Two-dimensional BH⁵⁺ at a bond length of 0.4, odd in x: bounding the mean inverse distance from the nucleus of charge 5 from both sides by a moment bootstrap

An electron moves in the xz plane around two fixed nuclei on the z axis: A, of charge 5, at z = −0.2, and B, of charge 1, at z = 0.2. The boron nucleus is A, not B. The electron's distances are a from A and b from B. E is the lowest level that is odd in x. In atomic units, without the constant Coulomb energy between A and B,
  H = −∇²/2 + V, with V = −5/a − 1/b.
Take it as known from a trial state that E ≤ −7.32928. The trial state's other means are not bounds, however. The task is to bound the mean inverse distance from the nucleus of charge 5 in the exact state, without a basis set.

Use the elliptic coordinates λ = 5(a + b)/2 and μ = 5(a − b)/2, and let p = λ² − μ², so that λ ≥ 1, −1 ≤ μ ≤ 1 and V = 20μ/p − 30λ/p. The lowest state is unique and has no nodes beyond those that its symmetry forces, so it is χ times a function of λ and μ, where χ = x. As ∇²χ = 0, ∇²(χf) = χΔf, where Δf = ∇²f + 2∇χ·∇f/χ. Then
  |∇λ|² = 25(λ² − 1)/p, |∇μ|² = 25(1 − μ²)/p, ∇λ·∇μ = 0, Δλ = 75λ/p, Δμ = −75μ/p.
The quantity to bound is the mean of O = 5λ/p − 5μ/p. In the trial state, which comes from a large variational calculation, this mean is about 2.400 (computed).

Let ψ be the lowest state, ⟨X⟩ the mean of X with weight |ψ|², and g = ∇ ln(ψ/χ). For any function f, ⟨f(H − E)⟩ = 0, which after integrating by parts reads
  ⟨f|g|²/2 + f(V − E) − Δf/4⟩ = 0.
For any vector field Y, integrating by parts gives
  ⟨Y·g + div Y/2⟩ = 0,
where div includes the weight |χ|², so that div(h∇v) = ∇h·∇v + hΔv. Here Y and ∇f must stay bounded near the charges, have no jumps, and grow at most like a power, so that no boundary term is left. The bootstrap keeps a few of these identities, forgets that they come from a wave function, and allows any probability distribution of the configuration and of g that satisfies them. The bound is the most extreme mean of any allowed distribution. An identity that this distribution already satisfies can't improve it alone. One that it violates may not either, if other distributions tie with it. To prove a bound, add the identities with multipliers, so that f and Y become sums. Completing the square in g gives
  ⟨f(V − E) − Δf/4 + div Y/2 − |Y|²/(2f)⟩ ≤ 0, provided that f ≥ 0.
As f ≥ 0, this stays true with E raised to −7.32928. Call the function in these brackets U. Then if O + U ≥ C everywhere, ⟨O⟩ ≥ C, and if O − U ≤ C everywhere, ⟨O⟩ ≤ C. “Proved” means that this was verified rigorously for all configurations by Bernstein subdivision. Proved bounds are rounded outwards. Limits are for ε → 0⁺, and a vanishing probability can still add to a mean that is large there. The distributions are rounded, so they meet even the kept identities only to within about 3% of their terms.

Each round scans a list of 26 simple identities for single additions, taking each f with its matching Y. It also looks for groups, by adding all the identities up to some degree and, if they gain, dropping the least useful in turn. It sets aside additions that gain too little, are numerically doubtful, or would bring more than 6 new identities or 14 in all. Of the rest it keeps the one with the largest estimate of ln(old gap/new gap)/(n + 1), even if another has a better bound. Here n is the number of identities added, and the gap is to the trial state's mean of O. Any other additions shown are picked afterwards, and only if their bounds are worse and don't nearly tie. The tests on the distributions also come afterwards, and play no part in the choice.

First the lower bound. Start with (1) and (2):
  (1) f = 1: ⟨|g|²⟩/2 + 20⟨μ/p⟩ − 30⟨λ/p⟩ − E = 0.
  (2) Y = ∇λ: ⟨∇λ·g⟩ + 75⟨λ/p⟩/2 = 0.
With f = 0.25 and Y = 0.07∇λ, ⟨O⟩ ≥ 1.58 is proved.
The allowed distribution with the smallest ⟨O⟩ is about this one (computed), which no wave function has:
  probability 0.83 at λ = 1/ε + 1, μ = 0 (far away, in the midplane), with g = −0.28∇λ
  probability 0.17 at λ = 6, μ = 1 (on the axis, 1.0 from B), with g = −0.28∇λ
  probability 0.3ε at λ = 1, μ = ε − 1 (at A), with g = −0.28∇λ

Round 1. Some of the candidate identities, tested on this distribution with E = −7.32928:
  (3) f = μ: ⟨μ|g|²⟩/2 + 75⟨μ/p⟩/4 − 30⟨λμ/p⟩ + 20⟨μ²/p⟩ − E⟨μ⟩ = 0.
    Here the left side is 0.17 − 2.72 + 3.63 + 3.10 + 1.25 ≈ 5.43.
  (4) Y = μ∇λ: ⟨μ∇λ·g⟩ + 75⟨λμ/p⟩/2 = 0.
    Here the left side is −1.19 − 4.53 ≈ −5.72.
  (5) f = λ: ⟨λ|g|²⟩/2 − 75⟨λ/p⟩/4 − 30⟨λ²/p⟩ + 20⟨λμ/p⟩ − E⟨λ⟩ = 0.
    Here the left side tends to +∞.
  (6) Y = λ∇λ: ⟨λ∇λ·g⟩ + 50⟨λ²/p⟩ − 25⟨1/p⟩/2 = 0.
    Here the left side tends to −∞.
  (7) Y = λ∇μ: ⟨λ∇μ·g⟩ − 75⟨λμ/p⟩/2 = 0.
    Here the left side is 0 + 4.53 ≈ 4.53.
  (8) Y = ∇μ: ⟨∇μ·g⟩ − 75⟨μ/p⟩/2 = 0.
    Here the left side is 0 + 5.44 ≈ 5.44.
  (9) Y = μ∇μ: ⟨μ∇μ·g⟩ + 25⟨1/p⟩/2 − 50⟨μ²/p⟩ = 0.
    Here the left side is 0 + 1.94 − 7.74 ≈ −5.80.
Adding identities to those kept so far would give (computed):
  (3), (4), (5), (6) and (7): ⟨O⟩ ≥ 2.29
  (8): ⟨O⟩ ≥ 1.89
  (9): ⟨O⟩ ≥ 1.70
Keep (3), (4), (5), (6) and (7). Leaving one of them out would give, for example (computed):
  (3), (4), (5) and (6) alone: ⟨O⟩ ≥ 1.95
  (3), (4), (5) and (7) alone: ⟨O⟩ ≥ 1.92
With f = 0.2327 + 0.215λ + 0.095μ and Y = (0.163 + 0.16λ + 0.06μ)∇λ + 0.13λ∇μ, ⟨O⟩ ≥ 2.285 is proved.
The allowed distribution with the smallest ⟨O⟩ is about this one (computed), which no wave function has:
  probability 0.576 at λ = 3.16, μ = −0.53 (0.53 from A), with g = −0.739∇λ − 0.477∇μ
  probability 0.23 at λ = 3, μ = 1 (on the axis, 0.40 from B), with g = −0.723∇λ − 0.401∇μ
  probability 0.11 at λ = 1, μ = −0.3 (between A and B, 0.14 from A), with g = −0.728∇λ − 0.31∇μ
  probability 0.084 at λ = 4.4, μ = −1 (on the axis, 0.68 from A), with g = −0.745∇λ − 0.528∇μ

Round 2. Some of the candidate identities, tested on this distribution with E = −7.32928:
  (8) as above.
    Here the left side is −1.36 + 1.63 ≈ 0.27.
  (10) Y = λμ∇λ: ⟨λμ∇λ·g⟩ + 50⟨λ²μ/p⟩ − 25⟨μ/p⟩/2 = 0.
    Here the left side is 10.9 − 9.0 + 0.5 ≈ 2.4.
  (11) Y = λμ∇μ: ⟨λμ∇μ·g⟩ + 25⟨λ/p⟩/2 − 50⟨λμ²/p⟩ = 0.
    Here the left side is 1.11 + 5.19 − 8.50 ≈ −2.20.
Adding identities to those kept so far would give (computed):
  (8): ⟨O⟩ ≥ 2.306
  (10): ⟨O⟩ ≥ 2.295
  (11): ⟨O⟩ ≥ 2.323
Keep (11). With f = 0.26 + 0.237λ − 0.003μ and Y = (0.186 + 0.18λ − 0.004μ)∇λ + (0.13λ − 0.02λμ)∇μ, ⟨O⟩ ≥ 2.321 is proved.
The allowed distribution with the smallest ⟨O⟩ is about this one (computed), which no wave function has:
  probability 0.763 at λ = 3.24, μ = −0.42 (0.56 from A), with g = −0.749∇λ − 0.436∇μ
  probability 0.14 at λ = 2.9, μ = 1 (on the axis, 0.38 from B), with g = −0.746∇λ − 0.338∇μ
  probability 0.097 at λ = 1, μ = −0.39 (between A and B, 0.12 from A), with g = −0.738∇λ − 0.277∇μ
  probability 0.027ε at λ = 1 + ε, μ = 1 (at B), with g = −0.733∇λ − 0.223∇μ

Round 3. Some of the candidate identities, tested on this distribution with E = −7.32928:
  (12) Y = λ²∇μ: ⟨λ²∇μ·g⟩ − 75⟨λ²μ/p⟩/2 = 0.
    Here the left side is −7.64 + 7.43 ≈ −0.21.
  (8) as above.
    Here the left side is −1.34 + 1.62 ≈ 0.28.
  (9) as above.
    Here the left side is 0.54 + 2.76 − 3.14 ≈ 0.16.
  (13) f = μ²: ⟨μ²|g|²⟩/2 − 25⟨1/p⟩/2 + 50⟨μ²/p⟩ − 30⟨λμ²/p⟩ + 20⟨μ³/p⟩ − E⟨μ²⟩ = 0.
    Here the left side is 1.88 − 2.76 + 3.14 − 3.84 + 0.40 + 2.12 ≈ 0.94.
  (14) Y = μ²∇λ: ⟨μ²∇λ·g⟩ + 75⟨λμ²/p⟩/2 = 0.
    Here the left side is −4.93 + 4.80 ≈ −0.13.
  (15) Y = μ²∇μ: ⟨μ²∇μ·g⟩ + 25⟨μ/p⟩ − 125⟨μ³/p⟩/2 = 0.
    Here the left side is −0.22 − 1.08 − 1.26 ≈ −2.56.
Adding identities to those kept so far would give (computed):
  (12): ⟨O⟩ ≥ 2.326
  (8): ⟨O⟩ ≥ 2.340
  (15): ⟨O⟩ ≥ 2.336
  (8), (9), (13), (14) and (15): ⟨O⟩ ≥ 2.395
Keep (8), (9), (13), (14) and (15). Leaving one of them out would give, for example (computed):
  (8), (9), (13) and (14) alone: ⟨O⟩ ≥ 2.382
  (8), (9), (13) and (15) alone: ⟨O⟩ ≥ 2.388
With f = 0.36932 + 0.24344λ + 0.2472μ − 0.068μ² and Y = (0.2628 + 0.1864λ + 0.1876μ − 0.055μ²)∇λ + (0.2 + 0.127λ + 0.04μ − 0.013λμ − 0.063μ²)∇μ, ⟨O⟩ ≥ 2.3945 is proved.
The allowed distribution with the smallest ⟨O⟩ is about this one (computed), which no wave function has:
  probability 0.657 at λ = 3.25, μ = −0.47 (0.56 from A), with g = −0.746∇λ − 0.583∇μ
  probability 0.15 at λ = 2.85, μ = 0.78 (0.41 from B), with g = −0.747∇λ − 0.433∇μ
  probability 0.13 at λ = 1.31, μ = −0.02 (0.26 from A), with g = −0.736∇λ − 0.536∇μ
  probability 0.063 at λ = 1.52, μ = −0.89 (0.13 from A), with g = −0.721∇λ − 0.698∇μ
  probability 0.17ε at λ = 1/ε + 1, μ = 0 (far away, in the midplane), with g = −0.766∇λ − 0.522∇μ

Round 4. Some of the candidate identities, tested on this distribution with E = −7.32928:
  (16) f = λ²: ⟨λ²|g|²⟩/2 + 25⟨1/p⟩/2 − 50⟨λ²/p⟩ − 30⟨λ³/p⟩ + 20⟨λ²μ/p⟩ − E⟨λ²⟩ = 0.
    Here the left side tends to +∞.
  (17) Y = λ²∇λ: ⟨λ²∇λ·g⟩ + 125⟨λ³/p⟩/2 − 25⟨λ/p⟩ = 0.
    Here the left side tends to −∞.
  (18) Y = μ³∇λ: ⟨μ³∇λ·g⟩ + 75⟨λμ³/p⟩/2 = 0.
    Here the left side is 0.61 − 1.46 ≈ −0.85.
  (10) as above.
    Here the left side is 12.8 − 13.8 + 0.7 ≈ −0.3.
  (19) f = λμ: ⟨λμ|g|²⟩/2 + 20⟨λμ²/p⟩ − 30⟨λ²μ/p⟩ − E⟨λμ⟩ = 0.
    Here the left side is −5.10 + 2.60 + 8.31 − 5.56 ≈ 0.25.
Adding identities to those kept so far would give (computed):
  (16) and (17): ⟨O⟩ ≥ 2.3948
  (18): ⟨O⟩ ≥ 2.3968
  (10): no gain (meaning under about 1% of what is left to gain)
  (10) and (19): ⟨O⟩ ≥ 2.3960
Keep (18). With f = 0.36039 + 0.2484λ + 0.24745μ − 0.057μ² and Y = (0.25835 + 0.1902λ + 0.1895μ − 0.047μ² − 0.0034μ³)∇λ + (0.197 + 0.129λ + 0.055μ − 0.0146λμ − 0.057μ²)∇μ, ⟨O⟩ ≥ 2.3966 is proved.

Now the upper bound. Start with (1) and (2).
With f = 0.25 and Y = 0.6∇λ, ⟨O⟩ ≤ 16.2 is proved.
The allowed distribution with the largest ⟨O⟩ is about this one (computed), which no wave function has:
  probability 1 at λ = 1/ε + 1, μ = 0 (far away, in the midplane), with g = −2.4∇λ
  probability 3.2ε at λ = 1, μ = ε − 1 (at A), with g = −2.4∇λ

Round 1. Some of the candidate identities, tested on this distribution with E = −7.32928:
  (3) as above.
    Here the left side is 0 − 30.0 + 48.0 + 32.0 + 0 ≈ 50.0.
  (4) as above.
    Here the left side is 0 − 60.0 ≈ −60.0.
  (15) as above.
    Here the left side is 0 − 40 + 100 ≈ 60.
  (8) as above.
    Here the left side is 0 + 60.0 ≈ 60.0.
  (5) as above.
    Here the left side tends to +∞.
  (6) as above.
    Here the left side tends to −∞.
Adding identities to those kept so far would give (computed):
  (3) and (4): ⟨O⟩ ≤ 12.4
  (15): ⟨O⟩ ≤ 6.0
  (8): ⟨O⟩ ≤ 3.4
  (5) and (6): ⟨O⟩ ≤ 12.3
Keep (8). With f = 0.498 and Y = 0.533∇λ + 0.4∇μ, ⟨O⟩ ≤ 3.49 is proved.

Round 2. Adding identities to those kept so far would give (computed):
  (3) and (4): ⟨O⟩ ≤ 2.82
  (7): no gain
  (9): ⟨O⟩ ≤ 2.73
Keep (9). With f = 1.41 and Y = 1.18∇λ + (0.9 − 0.12μ)∇μ, ⟨O⟩ ≤ 2.74 is proved.
The allowed distribution with the largest ⟨O⟩ is about this one (computed), which no wave function has:
  probability 0.88 at λ = 2.23, μ = −0.5 (0.35 from A), with g = −0.837∇λ − 0.681∇μ
  probability 0.12 at λ = 2.24, μ = 1 (on the axis, 0.25 from B), with g = −0.837∇λ − 0.553∇μ

Round 3. Some of the candidate identities, tested on this distribution with E = −7.32928:
  (4) as above.
    Here the left side is 5.23 − 5.28 ≈ −0.05.
  (7) as above.
    Here the left side is −5.31 + 5.28 ≈ −0.03.
  (15) as above.
    Here the left side is −0.59 − 1.58 − 0.41 ≈ −2.58.
  (5) as above.
    Here the left side is 18.6 − 9.0 − 32.3 − 2.8 + 16.4 ≈ −9.1.
  (6) as above.
    Here the left side is −40.2 + 53.8 − 2.7 ≈ 10.9.
  (11) as above.
    Here the left side is 2.65 + 6.03 − 8.54 ≈ 0.14.
Adding identities to those kept so far would give (computed):
  (4): no gain
  (7): no gain
  (15): ⟨O⟩ ≤ 2.66
  (5) and (6): no gain
  (11): no gain
Keep (15). With f = 1.662 and Y = 1.37∇λ + (1.05 − 0.13μ − 0.03μ²)∇μ, ⟨O⟩ ≤ 2.68 is proved.
The allowed distribution with the largest ⟨O⟩ is about this one (computed), which no wave function has:
  probability 0.778 at λ = 2.26, μ = −0.25 (0.40 from A), with g = −0.824∇λ − 0.65∇μ
  probability 0.16 at λ = 2.26, μ = −1 (on the axis, 0.25 from A), with g = −0.824∇λ − 0.692∇μ
  probability 0.062 at λ = 2.3, μ = 1 (on the axis, 0.26 from B), with g = −0.824∇λ − 0.535∇μ

Round 4. Some of the candidate identities, tested on this distribution with E = −7.32928:
  (5) as above.
    Here the left side is 18.2 − 8.8 − 31.9 − 2.8 + 16.6 ≈ −8.7.
  (6) as above.
    Here the left side is −39.9 + 53.2 − 2.6 ≈ 10.7.
  (7) as above.
    Here the left side is −5.31 + 5.32 ≈ 0.01.
  (16) as above.
    Here the left side is 41.1 + 2.6 − 53.2 − 72.2 − 6.4 + 37.5 ≈ −50.6.
  (17) as above.
    Here the left side is −90 + 150 − 12 ≈ 48.
  (3) as above.
    Here the left side is −2.37 − 1.18 + 4.26 + 1.26 − 2.14 ≈ −0.17.
  (4) as above.
    Here the left side is 5.28 − 5.32 ≈ −0.04.
  (14) as above.
    Here the left side is −5.39 + 5.36 ≈ −0.03.
Adding identities to those kept so far would give (computed):
  (5), (6), (7), (16) and (17): ⟨O⟩ ≤ 2.479
  (3) and (4): ⟨O⟩ ≤ 2.630
  (7): no gain
  (5) and (6): no gain
  (14): no gain
Keep (5), (6), (7), (16) and (17). Leaving one of them out would give, for example (computed):
  (5), (6), (16) and (17) alone: ⟨O⟩ ≤ 2.516
With f = 2.645 − 0.24λ + 0.007λ² and Y = (1.932 − 0.145λ + 0.002λ²)∇λ + (1.58 − 0.12λ − 0.17μ − 0.04μ²)∇μ, ⟨O⟩ ≤ 2.483 is proved.

Together, 2.3966 ≤ ⟨O⟩ ≤ 2.483.